LiHe⁴⁺ at a bond length of 8, lowest π state: a lower bound from the local energy, built term by term

An electron moves around two fixed nuclei on the z axis: A, of charge 3, at z = −4, and B, of charge 2, at z = 4. Its distances are a from A and b from B. E is the lowest level with angular momentum 1 about the z axis. In atomic units, without the constant Coulomb energy between A and B,
  H = −∇²/2 + V, with V = −3/a − 2/b.
A large variational calculation gives E ≈ −1.37331 (computed), and the continuum for this symmetry starts at 0. The task is to prove a lower bound without a basis set.

The configurations are |a − b| ≤ 8 ≤ a + b. Let c = (a² + b² − 64)/(2ab), the cosine of the angle between the directions to A and B. The lowest state is unique and has no nodes beyond those that its symmetry forces, so it is χ times a function of a and b, where χ = x + iy. As ∇²χ = 0, ∇²(χf) = χΔf, where Δf = ∇²f + 2∇χ·∇f/χ. Then
  |∇a|² = 1, |∇b|² = 1, ∇a·∇b = c, Δa = 4/a, Δb = 4/b.

The local energy of φ = χ exp(−S) is
  W = Hφ/φ = V + ΔS/2 − |∇S|²/2.
For any state ψ of this form, integration by parts gives ⟨ψ|H − W|ψ⟩ = ∫|∇ψ − ψ∇φ/φ|²/2 ≥ 0, so E ≥ inf W (Barta's inequality). Here S must be finite inside the region. It may have cusps, but no kink across a surface, which would add a delta function to W. W is concave in the coefficients of S, so optimizing them is a convex problem with one constraint for each configuration, and only a few constraints are active. Adding a multiple of f to S changes W at the rate Δf/2 − ∇S·∇f. It can raise the best bound by at most its coefficient times the sum of these rates, weighted by the active constraints' Lagrange multipliers. Limits are for ε → 0⁺. Where W diverges, the constraint is that its leading coefficient is not negative, and the rates are those of that coefficient. The rates use the printed coefficients. Multipliers and optimized values are only computed. The multipliers add up to 1, apart from those where W diverges, and negligible ones are left out. “Proved” means that W ≥ the bound, with its denominators cleared, was verified rigorously for all configurations by Bernstein subdivision. Proved bounds are rounded down, and the gaps and their percentages come from the bounds and E as printed.

Start with S = αa + βb, for which
  W = (2α − 3)/a + 2(β − 1)/b − α²/2 − β²/2 − αβc.
With β = 1 and α = 1.5, E ≥ −3.13 is proved, which leaves a gap of 1.8 to the computed E.
At the optimum, the active constraints are:
  (1) a = 10, b = 2 (on the axis, on the side of B): W = −α²/2 − αβ − β²/2 + α/5 + β − 13/10, multiplier 1
  (2) a = ε, b = 8 + ε (at A): εW → 2α − 3, multiplier 1.2
  (3) a = 8 + ε, b = ε (at B): εW → 2β − 2, multiplier 0.75
Constraint (1) lies on a = 8 + b, where
  W = 2(β − 1)/b − (α + β)²/2 + (2α − 3)/(8 + b).

Each new term comes from a scan of simple ones, with constants sized from the variational wave function. Every candidate in turn is added, with all the coefficients roughly optimized, and one is picked by how much of the gap it closes, with a penalty for a long Δf. The other candidates shown are sampled afterwards, favouring those that gain, but leaving out any that beat it or nearly tie. Pairs of the candidates shown are tried too, though some may be skipped. A pair is kept only if it looks clearly better than those tried that include the term picked and have no tiny coefficient. The search also tries dropping a term that it added earlier, or changing any constant in it. These tries are reported only when they are adopted.

Round 1. About 45 candidates are tried for a term γf, including these:
  f = (a − b)², Δf = 20 − 8a/b − 8b/a − 4c.
  f = ln(a + b), Δf = 4/(a(a + b)) + 4/(b(a + b)) − 2(1 + c)/(a + b)².
  f = a², Δf = 10. It makes ε²W → −2γ² at a = 1/ε + 8, b = 1/ε, so γ = 0.
  f = ln(13 − a + b), Δf = −4/(a(13 − a + b)) + 4/(b(13 − a + b)) + 2(c − 1)/(13 − a + b)².
  f = ab/(a + b), Δf = −4(32ab − a⁴ − a³b − ab³ − b⁴)/(ab(a + b)³).
  f = (a − b)⁶, Δf = 24(a − b)⁵/a − 24(a − b)⁵/b + 60(1 − c)(a − b)⁴.
One more from the sample is left out, because its weighted sum of rates is unreliable.
With all the coefficients optimized again:
  f | rates at (1), (2), (3) | weighted sum | best γ | bound
  (a − b)² | −13, −32, −32 | −75 | −0.032 | −1.43
  ln(a + b) | −0.33, 0.25, 0.25 | 0.16 | no gain (meaning under about 1% of what is left to gain)
  ln(13 − a + b) | 0.16, −0.095, 0.4 | 0.35 | 6.8 | −1.39
  ab/(a + b) | −1.1, 2, 2 | 2.8 | 1.3 | −1.48
  (a − b)⁶ | −160000, −390000, −390000 | −920000 | −0.0000032 | −1.57
Keep ln(13 − a + b), so that S = αa + βb + γ ln(13 − a + b).
With γ = 6.8, β = −0.305 and α = 1.84, E ≥ −1.3871 is proved, which leaves a gap of 0.014.
At the optimum, the active constraints are:
  (1) a = 1.32, b = 8.08 (on the side of A): multiplier 0.99
  (2) a = 8.4, b = 1 (on the side of B): multiplier 0.01

Round 2. About 45 candidates are tried for a term δf, including these:
  f = a/(3 + b), Δf = 4/(a(3 + b)) − 4a/(b(3 + b)²) − 2c/(3 + b)² + 2a/(3 + b)³.
  f = b²/(20 + b), Δf = 10/(20 + b) − 8b/(20 + b)² + 2b²/(20 + b)³.
  f = a/(10 + b), Δf = 4/(a(10 + b)) − 4a/(b(10 + b)²) − 2c/(10 + b)² + 2a/(10 + b)³.
  f = ln(10 + b), Δf = 4/(b(10 + b)) − 1/(10 + b)².
  f = (a − b)³, Δf = −12a²/b + 48a + 12b²/a − 48b − 12ac + 12bc.
  f = (a − b)⁵, Δf = 20(a − b)⁴/a − 20(a − b)⁴/b + 40(1 − c)(a − b)³.
With all the coefficients optimized again:
  f | rates at (1), (2) | weighted sum | best δ | bound
  a/(3 + b) | 0.0011, −0.52 | −0.0041 | −0.067 | −1.3866
  b²/(20 + b) | 0.016, 0.12 | 0.017 | 0.24 | −1.3846
  a/(10 + b) | 0.00056, −0.13 | −0.00075 | −0.78 | −1.3862
  ln(10 + b) | −0.0018, 0.069 | −0.0011 | −2.3 | −1.3851
  (a − b)³ | −32, −240 | −34 | −0.00022 | −1.3795
  (a − b)⁵ | −5100, −20000 | −5200 | −0.0000012 | −1.3811
Keep (a − b)³, so that S = αa + βb + γ ln(13 − a + b) + δ(a − b)³.
With δ = −0.00023, γ = 6.8, β = −0.342 and α = 1.875, E ≥ −1.3797 is proved, which leaves a gap of 0.0064.
At the optimum, the active constraints are:
  (1) a = 1.6, b = 7.8 (on the side of A): multiplier 0.837
  (2) a = 0.7, b = 8.7 (on the axis, on the side of A): multiplier 0.16
  (3) a = 8.4, b = 1.1 (on the side of B): multiplier 0.003
Constraint (2) lies on a = b − 8, where
  W = 2(21β + γ − 4032δ − 21)/(21b) − (α + β)²/2 + (42α − 2γ + 8064δ − 63)/(21(b − 8)).

Round 3. About 35 candidates are tried for a term ηf, including these:
  f = ln(a + b).
  f = ln(50 + ab), Δf = 4a/(b(50 + ab)) + 4b/(a(50 + ab)) + 2c/(50 + ab) − a²/(50 + ab)² − b²/(50 + ab)² − 2abc/(50 + ab)².
  f = ln(8.5 + a − b), Δf = 4/(a(8.5 + a − b)) − 4/(b(8.5 + a − b)) + 2(c − 1)/(8.5 + a − b)².
  f = b²/(20 + b).
  f = ln(3 + a + b), Δf = 4/(a(3 + a + b)) + 4/(b(3 + a + b)) − 2(1 + c)/(3 + a + b)².
The rates are left out, because not all their weighted sums are reliable.
With all the coefficients optimized again:
  f | best η | bound
  ln(a + b) | −0.32 | −1.3755
  ln(50 + ab) | 0.23 | −1.3791
  ln(8.5 + a − b) | 0.0048 | −1.3787
  b²/(20 + b) | 0.17 | −1.3785
  ln(3 + a + b) | −0.57 | −1.3752
Keep ln(3 + a + b), so that S = αa + βb + γ ln(13 − a + b) + δ(a − b)³ + η ln(3 + a + b).
With η = −0.57, δ = −0.00022, γ = 6.8, β = −0.2924 and α = 1.918, E ≥ −1.37534 is proved, which leaves a gap of 0.0020.
At the optimum, the active constraints are:
  (1) a = 1.9, b = 8.1 (on the side of A): multiplier 0.566
  (2) a = 1, b = 9 (on the axis, on the side of A): multiplier 0.24
  (3) a = 0.9, b = 7.1 (between A and B, on the side of A): multiplier 0.19
  (4) a = 8.7, b = 1.4 (on the side of B): multiplier 0.004
Constraint (3) lies on a = 4 + 0.5ℓ, b = 4 − 0.5ℓ for some ℓ, where
  W = 12δℓ − 4γ/((13 − ℓ)(8 + ℓ)) + 4γ/((13 − ℓ)(8 − ℓ)) − 2γ/(13 − ℓ)² + 2(22α + 2η − 33)/(11(8 + ℓ)) + 12δℓ²/(8 + ℓ) + 4(11β + η − 11)/(11(8 − ℓ)) − 12δℓ²/(8 − ℓ) − (α − β + 6δℓ² − 2γ/(13 − ℓ))²/2.

Round 4. About 25 candidates are tried for a term ζf, including these:
  f = b²/(20 + b).
  f = (a − b)⁶.
  f = ln(1 + a²), Δf = 10/(1 + a²) − 4a²/(1 + a²)².
  f = (a − b)²/(20 + (a − b)²), Δf = 40(1280 − 292a² + 584ab − 292b² − a⁴ + 4a³b − 6a²b² + 4ab³ − b⁴)/(ab(20 + a² − 2ab + b²)³).
  f = ln(8.5 + a − b).
With all the coefficients optimized again:
  f | rates at (1), (2), (3), (4) | weighted sum | best ζ | bound
  b²/(20 + b) | −0.0066, −0.67, 0.81, 0.063 | −0.010 | no gain
  (a − b)⁶ | 59000, −350000, 140000, −98000 | −24000 | −0.000000082 | −1.37391
  ln(1 + a²) | −0.49, 0.46, 0.82, −0.22 | −0.012 | no gain
  (a − b)²/(20 + (a − b)²) | 0.013, −0.081, 0.032, −0.066 | −0.0063 | −0.29 | −1.37365
  ln(8.5 + a − b) | −0.33, 3.6, −0.80, −0.071 | 0.52 | 0.0050 | −1.37443
Keep (a − b)²/(20 + (a − b)²), so that S = αa + βb + γ ln(13 − a + b) + δ(a − b)³ + η ln(3 + a + b) + ζ(a − b)²/(20 + (a − b)²).
With ζ = −0.29, η = −0.575, δ = −0.000123, γ = 6.51, β = −0.2476 and α = 1.87274, E ≥ −1.37367 is proved, which leaves a gap of 0.00036.

In all, S = 1.87274a − 0.2476b + 6.51 ln(13 − a + b) − 0.000123(a − b)³ − 0.575 ln(3 + a + b) − 0.29(a − b)²/(20 + (a − b)²)
gives E ≥ −1.37367. The gap is 0.020% of the first one, and 0.026% of the binding energy. Optimized, all the terms give −1.37365, and leaving out one that was added earlier would give:
  without ln(13 − a + b): −1.98
  without (a − b)³: −1.37530
  without ln(3 + a + b): −1.3779